The second heavy-hole miniband of a GaAs/AlGaAs superlattice with four layers in 7.8 nm

At zero in-plane momentum, a heavy hole's envelope u(z) has H = −(d/dz) p (d/dz) + V, with p = (38.1/m) meV nm² for a relative mass m. These model layers repeat without end:

layer | material | d (nm) | V (meV) | m
1 | Al0.3Ga0.7As | 0.8 | 150 | 0.38
2 | GaAs | 2 | 0 | 0.35
3 | Al0.3Ga0.7As | 2 | 150 | 0.38
4 | GaAs | 3 | 0 | 0.35

Enclose miniband 2 for all Bloch vectors, in meV.

All bounds are rounded outwards (lower ones down, upper ones up). Widths, gaps and percentages come from the printed bounds.

A free (Neumann) cut lets u jump, so it can only lower the levels. A hard (Dirichlet) one forces u = 0, and can only raise them. Neither leaves any dependence on the Bloch vector. Cutting all four interfaces leaves boxes with levels V + p(jπ/d)², from j = 0 if free and j = 1 if hard. Here p ≈ 100.26, 108.86, 100.26, 108.86 and pπ²/d² ≈ 1546, 268.6, 247.4, 119.4. Rounded outwards, the free levels start 0, 0, 119 and the hard ones 120, 269, 398.

Cutting through the middles of layers 1 and 3 leaves two wells.

between layers | lowest free levels ≥ | lowest hard levels ≤
1 and 3 | 47.4, 194.3 | 107.3, 413.0
3 and 1 | 31.8, 133.6 | 62.2, 244.8

Sorted, these put miniband 2 in [47.4, 107.3] and miniband 3 above 133.6, which proves a gap between them.

Each level is certified by a count. A layer's solution with end values u and w gives ⟨H − E⟩ = a(u² + w²) − 2buw, where q = √(|E − V|/p), a = pq cot qd and b = pq/sin qd (hyperbolic if E < V). Adding these forms gives an exact Schur complement, a cyclic matrix in which neighbouring interfaces couple by −b (the last by +b if u is antiperiodic). So the levels below E number Σ ⌊qd/π⌋, over layers with E > V, plus that matrix's negative pivots (Wittrick–Williams).

By Floquet theory the bottom of miniband 2 is the second antiperiodic level. At E = 70.4, with p and q unrounded in the later columns:

layer | E − V | q | qd | a | b
1 | −79.6 | 0.8910 | 0.713 | 145.87 | 115.31
2 | 70.4 | 0.8042 | 1.608 | −3.29 | 87.60
3 | −79.6 | 0.8910 | 1.782 | 94.54 | 30.95
4 | 70.4 | 0.8042 | 2.413 | −98.01 | 131.42

From the interface before layer 1, the diagonal is 47.86, 142.58, 91.25, −3.47 and the corner entry 131.42. These rounded entries have pivots 47.9, −135, 148, 0.50, of the same signs as the exact ones, so the count is 0 + 1 = 1 and the bottom is above 70.4.

The top of miniband 2 is the second periodic level. At E = 85.2:

layer | E − V | q | qd | a | b
1 | −64.8 | 0.8039 | 0.643 | 142.150 | 117.088
2 | 85.2 | 0.8847 | 1.769 | −19.380 | 98.236
3 | −64.8 | 0.8039 | 1.608 | 87.344 | 33.643
4 | 85.2 | 0.8847 | 2.654 | −181.636 | 205.587

From the interface before layer 1, the diagonal is −39.486, 122.770, 67.964, −94.292 and the corner entry −205.587. These rounded entries have pivots −39.5, 470, 47.4, −0.11, of the same signs as the exact ones, so the count is 0 + 2 = 2 and the top is below 85.2.

Bisecting on the same count gives the levels for each choice of cut:

cut at | bottom ≥ | top ≤ | excess over the last row's width | time
every interface | 0 | 269 | 1722% | –
every barrier | 47.4 | 107.3 | 306% | 0.1 s
middle of layer 1 only | 52.5 | 95.3 | 190% | 29 ms on average
middle of layer 2 only | 67.8 | 153.8 | 483% | –
middle of layer 3 only | 69.3 | 86.4 | 16% | –
middle of layer 4 only | 45 | 153 | 632% | –
no cut | 70.44 | 85.20 | – | 24 ms

The free cut in layer 1 loses about 18 at the bottom. Adding γu² just after it and subtracting γu² just before it changes nothing in the uncut crystal, but makes the bound 66.38 at γ = 69, 70.43 at γ = 140 and 64.66 at γ = 280 meV nm. These γ are chosen from the uncut crystal's edge state, as about half, once and twice its p(du/dz)/u ≈ 138 there.

With no cut, the bottom is also at most 70.45 and the top at least 85.19, so the width lies in [14.74, 14.76]. Miniband 1 ends in [41.63, 41.64], so the gap below lies in [28.80, 28.82]. Miniband 3 starts in [154.41, 154.42], so the gap above lies in [69.21, 69.23].